A strict-correlation bound on the ground state of three electrons hopping on 7 sites of a face-centred cubic lattice

A finite lattice model has three spin-polarized electrons, at most one per site. With coordinates in units of 1/√2, the sites are A (2,0,0), B (1,1,0), C (0,2,0), D (2,2,0), E (1,0,1), F (2,3,1), G (1,1,2). The softened Coulomb pair energy 240/(r + 1) is rounded to w = 120, 99, 88, 80, 74 at squared distances r² = 1, 2, 3, 4, 5. A trap 12r² around B gives the rounded site energies v = A 12, B 0, C 12, D 12, E 12, F 36, G 24. With n_i counting the particles on site i, the Hamiltonian is Ĥ = T + Σ v_i n_i + W, where W is the total repulsion and T hops with amplitude −t = −20 along the bonds AB, AE, BC, BD, BE, DF, EG. E₀ is its lowest eigenvalue.

Bounds are rounded outwards (lower ones down, upper ones up). Gaps come from the printed numbers.

The pair energies are
    B   C   D   E   F   G
A 120  80  99 120  74  88
B     120 120 120  88  99
C          99  88  88  88
D              88 120  88
E                  74 120
F                      88

Upper bounds. Without hopping, the best configuration (list of occupied sites) is ACF, with repulsion 80 + 74 + 88 = 242 and site energy 60, so E₀ ≤ 302. A trial vector from diagonalizing 35 states gives E₀ ≤ 243.76, with ⟨n⟩ = A 0.33, B 0.27, C 0.79, D 0.43, E 0.48, F 0.55, G 0.15. Gaps are relative to the 58.24 that hopping gains.

Lower bounds. For any potential u, Ĥ = (T + Σ (v_i + u_i) n_i) + (W − Σ u_i n_i). The first part describes free fermions, and is at least the sum of its lowest filled levels, which are rounded down here. The second is classical, and is at least its minimum over the 35 configurations.
1. Take u = 0. The filled levels sum to −41.79 − 5.20 + 6.23 = −40.76. The classical minimum is 242, at ACF. So E₀ ≥ 201.24 (gap 73%).
2. Take u = −v, which leaves bare hopping. The filled levels sum to −49.49 − 22.29 − 10.49 = −82.27. The classical minimum is 242 + 60 = 302, at ACF. So E₀ ≥ 219.73 (gap 41%).
3. Take the mean field of the trial occupations, Σ_{j≠i} w_ij ⟨n_j⟩, rounded and shifted: u = (45, 102, 0, 60, 33, 13, 64). The filled levels sum to 4.75 + 19.87 + 36.69 = 61.31. The classical minimum is 307 − 226 = 81, at BDG. So E₀ ≥ 142.31 (gap 174%).
4. Maximize over u, which is Kohn–Sham theory with the strictly correlated functional, and round: u = (20, 58, 19, 32, 21, 0, 14). The filled levels sum to −8.82 + 16.72 + 25.31 = 33.21. The classical minimum is 242 − 39 = 203, at ACF (tied with ACG, BDG, BEF, BFG and CDE). So E₀ ≥ 236.21 (gap 13%).

Before u is rounded, mixtures of the free ground states and of the classical minima share one density, A 0.29, B 0.30, C 0.70, D 0.43, E 0.48, F 0.55, G 0.24 (uncertified; rounding makes them total 2.99). The determinant of the filled levels is itself a trial state, with energy at most 245.5. The gap of 7.55 has two sources: the trial vector lies 1.21 above step 4's sum of levels and 6.34 above its classical minimum. Eight of the vector's likeliest configurations are
configuration | repulsion W | Σu | W − Σu above its minimum | probability
CEF | 88 + 88 + 74 = 250 | 40 | 7 | 0.186
CDE | 99 + 88 + 88 = 275 | 72 | 0 | 0.176
ACF | 80 + 74 + 88 = 242 | 39 | 0 | 0.152
ACD | 80 + 99 + 99 = 278 | 71 | 4 | 0.109
BEF | 120 + 88 + 74 = 282 | 79 | 0 | 0.061
CDG | 99 + 88 + 88 = 275 | 65 | 7 | 0.041
BCF | 120 + 88 + 88 = 296 | 77 | 16 | 0.041
BDE | 120 + 120 + 88 = 328 | 111 | 14 | 0.031

Changing the hopping, with u optimized anew and each gap relative to that hopping's gain:
t | E₀ ≥, with u = 0 | E₀ ≥, best u | E₀ ≤ | gap
2 | 262.9 | 299.96 | 300.88 | 82%
8 | 245.5 | 282.15 | 286.62 | 29%
20 | 201.2 | 236.21 | 243.76 | 13%
80 | −41.4 | −7.69 | 1.57 | 3.1%
200 | −534.1 | −500.59 | −491.07 | 1.2%